Weighted clusters for the spin-1/2 XY model on the doubly decorated face-centred cubic lattice, J = (1, 1), Δ = 0

Spins 1/2 sit on the infinite face-centred cubic lattice with two extra sites in a row on every bond. Its 3D cell has 13 sites (A, B1 to B12), and B11(−1,0,−1) is B11 shifted by (−1,0,−1) cells. Each cell's 18 bonds form two symmetry classes:
class 1, J₁ = 1: A–B1, A–B2, A–B3, A–B4, A–B5, A–B6, A–B7, A–B8, A–B9, A–B10, A–B11(−1,0,−1), A–B12 (making twelve-arm stars)
class 2, J₂ = 1: B1–B2(0,1,1), B3–B11, B4–B8(1,−1,0), B5–B12(0,0,1), B6–B7(0,−1,0), B9–B10(−1,0,0) (making dimers)
H = Σ J (SˣᵢSˣⱼ + SʸᵢSʸⱼ + Δ SᶻᵢSᶻⱼ) counts each bond once, with Δ = 0 and ħ = 1. Bound the ground-state energy per site, e.

Bounds are rounded outwards (lower ones down, upper ones up). Unless stated otherwise, gaps and percentages come from the printed numbers.

Let t₁, t₂ be the means of ⟨SˣSˣ + SʸSʸ⟩ over each class and z₁, z₂ those of ⟨SᶻSᶻ⟩ over each class. Then e = (12/13)t₁ + (6/13)t₂. One bond splits by its total Sᶻ, with levels −0.5, 0.5, 0. Term by term, e ≥ −(18/13) × 0.5 > −0.6924.

Any state bounds e from above. These repeat a unit along the given cell vectors, perhaps with commuting or disjoint gates on top, so that interval arithmetic can evaluate them on the infinite lattice.
optimized unit | repeated by | e ≤
26 unentangled spins | (1,0,0) (1,−1,1) (0,1,1) | −0.2884
26 spins with 36 commuting gates exp(−iθSᶻSᶻ), one a bond, in local axes | (1,0,0) (1,−1,1) (0,1,1) | −0.3360
one 14-site and one 12-site cluster | (1,0,0) (1,−1,1) (0,1,1) | −0.3332
one 14-site and one 12-site cluster joined by two 4-site and one 2-site gate | (1,0,0) (1,−1,1) (0,1,1) | −0.3387

For Anderson's cluster bound, spread one cell's total couplings, 12 for t₁, 6 for t₂, 0 for z₁ and 0 for z₂, over the matching terms in a cluster, to make an operator W. Averaged over its symmetry copies, ⟨W⟩ = 13e in the ground state, so e ≥ λ/13 for its lowest eigenvalue λ. The weights can be tuned, and other terms added with weights that cancel over equivalent places, since neither changes that average. These are six of 44 clusters tried with tuned weights, each the best trade-off of bound and simplicity in its size range, except V, picked as a weaker contrast:
I, B1 with its two neighbours and two further sites: B1, B2(0,1,1), A, B9, B10
II, B1 with its two neighbours and four further sites: B1, B2(0,1,1), A, A(0,1,1), B2, B9, B10
III, a 9-site ring: A, B5, B12(0,0,1), A(0,0,1), B2(0,0,1), B1(0,−1,0), A(0,−1,0), B7(0,−1,0), B6
IV, a 9-site ring with three of its 30 neighbours: A, B5, B12(0,0,1), A(0,0,1), B2(0,0,1), B1(0,−1,0), A(0,−1,0), B7(0,−1,0), B6, B8(0,−1,0), B9, B3(0,−1,0)
V, a dodecagon: A, B3, B11, A(1,0,1), B6(1,0,1), B7(1,−1,1), A(1,−1,1), B11(0,−1,0), B3(0,−1,0), A(0,−1,0), B7(0,−1,0), B6
VI, a 9-site ring with five of its 30 neighbours: A, B5, B12(0,0,1), A(0,0,1), B2(0,0,1), B1(0,−1,0), A(0,−1,0), B7(0,−1,0), B6, B8(0,−1,0), B9, B11(−1,0,0), B3(0,−1,0), B3

The table has certified lower bounds on e, with the number of free weights in brackets. The gap is from a row's best bound to the best trial state's energy, relative to that energy's magnitude, 0.3387.
cluster | sites | bonds by class | equal weights | tuned weights | added pair terms | added four-site terms | gap | seconds
I | 5 | 3+1 | −0.4774 | −0.4586 (2) | none free | none free | 35% | <0.1
II | 7 | 5+1 | −0.4520 | −0.4361 (6) | −0.4296 (12) | −0.4290 (33) | 27% | 0.3
III | 9 | 6+3 | −0.4163 | none free | none free | none free | 23% | 0.1
IV | 12 | 9+3 | −0.4297 | −0.4068 (20) | −0.3960 (100) | not run | 17% | 8
V | 12 | 8+4 | −0.4459 | none free | none free | none free | 32% | 0.5
VI | 14 | 11+3 | −0.4370 | −0.4043 (12) | −0.3941 (62) | not run | 16% | 22
On VI, tuned weights close 33% of the gap from −0.4370 and added pair terms 10%. The 9 sites of III beat the 12 of V by 0.0296.

Number the sites of VI from 1 to 14. Each row's terms share its weight evenly.
for | terms | equal weight | mean in a ground state of that W | tuned weight
t₁ | 1–2, 6–7 | 24/11 | −0.149 | 3.8
t₁ | 1–9, 7–8 | 24/11 | −0.198 | 3.89
t₁ | 1–11, 7–10 | 24/11 | −0.332 | 0.62
t₁ | 1–14, 7–13 | 24/11 | −0.332 | 0.61
t₁ | 3–4, 4–5 | 24/11 | −0.155 | 3.07
t₁ | 4–12 | 12/11 | −0.448 | 0.01
t₂ | 2–3, 5–6 | 4 | −0.449 | 3.94
t₂ | 8–9 | 2 | −0.425 | 2.06
z₁ | 1–2, 6–7 | 0 | −0.021 | −0.45
z₁ | 1–9, 7–8 | 0 | −0.031 | −0.4
z₁ | 1–11, 7–10 | 0 | −0.096 | 0.73
z₁ | 1–14, 7–13 | 0 | −0.096 | 0.73
z₁ | 3–4, 4–5 | 0 | −0.025 | −0.64
z₁ | 4–12 | 0 | −0.200 | 0.03
z₂ | 2–3, 5–6 | 0 | −0.202 | 0
z₂ | 8–9 | 0 | −0.179 | 0
Equal weights let t₁ be −0.448 on 4–12 but −0.149 on the equivalent 1–2. Tuning gives these two terms the weights 0.010 and 1.9, and both means become −0.258 in a mixture of the tuned W's lowest states. For total Sᶻ = 0, 1, 2, 3, 4, W's lowest levels are −5.2554, −5.2552, −5.2352, −5.0271, −4.3790, and no other sector goes below the least of them. With these rounded weights, interval Cholesky factorization proves W ≥ −5.2554, so e ≥ −0.4043.

That optimum still tells apart operators that the lattice makes equivalent. Added terms equalize the sets (a), (b) and (c) in turn, each the best of up to four tried, using 15 of the 50 further free weights.
set | added terms | mean just before its turn | weight
(a) | SˣSˣ + SʸSʸ on 2–5, 3–6 | −0.078 | 0.54
(a) | SˣSˣ + SʸSʸ on 2–8, 6–9 | −0.097 | 0.41
(a) | SˣSˣ + SʸSʸ on 2–12, 6–12 | −0.153 | −0.16
(a) | SˣSˣ + SʸSʸ on 3–9, 5–8 | −0.094 | 0.41
(a) | SˣSˣ + SʸSʸ on 3–11, 5–10 | −0.155 | −0.52
(a) | SˣSˣ + SʸSʸ on 3–14, 5–13 | −0.155 | −0.29
(a) | SˣSˣ + SʸSʸ on 8–11, 9–10 | −0.162 | −0.39
(b) | SˣSˣ + SʸSʸ on 1–5, 3–7 | 0.011 | −0.37
(b) | SˣSˣ + SʸSʸ on 1–6, 2–7 | 0.018 | −0.24
(b) | SˣSˣ + SʸSʸ on 1–10, 7–11 | 0.071 | 0.5
(b) | SˣSˣ + SʸSʸ on 1–12, 7–12 | 0.038 | 0.21
(b) | SˣSˣ + SʸSʸ on 4–8, 4–9 | 0.013 | −0.45
(b) | SˣSˣ + SʸSʸ on 4–10, 4–11 | 0.055 | 0.27
(b) | SˣSˣ + SʸSʸ on 4–13, 4–14 | 0.030 | 0.08
(c) | Sᶻ₂Sᶻ₆ | −0.002 | 0.07
(c) | Sᶻ₅Sᶻ₉, Sᶻ₃Sᶻ₈ | −0.003 | 0.07
(c) | Sᶻ₁₀Sᶻ₁₁ | −0.037 | −0.05
(c) | Sᶻ₁₀Sᶻ₁₂, Sᶻ₁₁Sᶻ₁₂ | −0.039 | −0.09
The 16 earlier weights are now 3.44, 3.96, 1.77, 0.63, 1.83, 0.37, 3.52, 2.48, −0.09, −0.15, −0.3, 0.8, −0.05, −0.21, −0.07, 0.07. With this rounding, W ≥ −5.1322, so e ≥ −0.3948, a gain of 0.0095. With unrounded weights, the three steps bring 81%, 16% and 3% of the gain. The table's −0.3941 comes from a separate certificate, with all 62 free weights tuned to seven decimals.

The best lower bound is the table's entry for VI with added pair terms, whose certificate isn't printed. So −0.3941 ≤ e ≤ −0.3387, which is 0.0503 to 0.1057 below the unentangled state's −0.2884. Diagonalizing 13 sites with periods (1,0,0) (0,1,0) (0,0,1) gives an uncertified −0.2308, which the upper bound rules out for the infinite lattice.
uncertified mean | optimum of cluster VI | best trial state | difference × coefficient in e
t₁ | −0.2406 | −0.1643 | 0.0704
t₂ | −0.3727 | −0.4055 | −0.0151
z₁ | −0.0607 | −0.0150 | 0.0000
z₂ | −0.1439 | −0.1584 | 0.0000
The last column adds up to 0.0553, which differs from cluster VI's gap of 0.0554 owing to rounding.

Retuning cluster IV, without added terms, at other values of Δ gives these bounds, beside its uncertified means:
Δ | e ≥ | t₁ | t₂ | z₁ | z₂
−0.6 | −0.3450 | −0.27 | −0.31 | −0.05 | −0.08
−0.4 | −0.3625 | −0.27 | −0.33 | −0.06 | −0.10
−0.2 | −0.3832 | −0.27 | −0.34 | −0.06 | −0.11
0.2 | −0.4329 | −0.26 | −0.36 | −0.08 | −0.14
0.4 | −0.4616 | −0.25 | −0.36 | −0.09 | −0.15
0.8 | −0.5262 | −0.24 | −0.36 | −0.10 | −0.17
Used as a trial state at another Δ, the original ground state has energy e + ((12/13)z₁ + (6/13)z₂)(Δ), which can't be below that row's bound. Since e ≤ −0.3387, Δ = 0.8 gives (12/13)z₁ + (6/13)z₂ ≥ (−0.5262 + 0.3387)/0.8 ≥ −0.235 and Δ = −0.6 gives (12/13)z₁ + (6/13)z₂ ≤ (−0.3450 + 0.3387)/(−0.6) ≤ 0.011.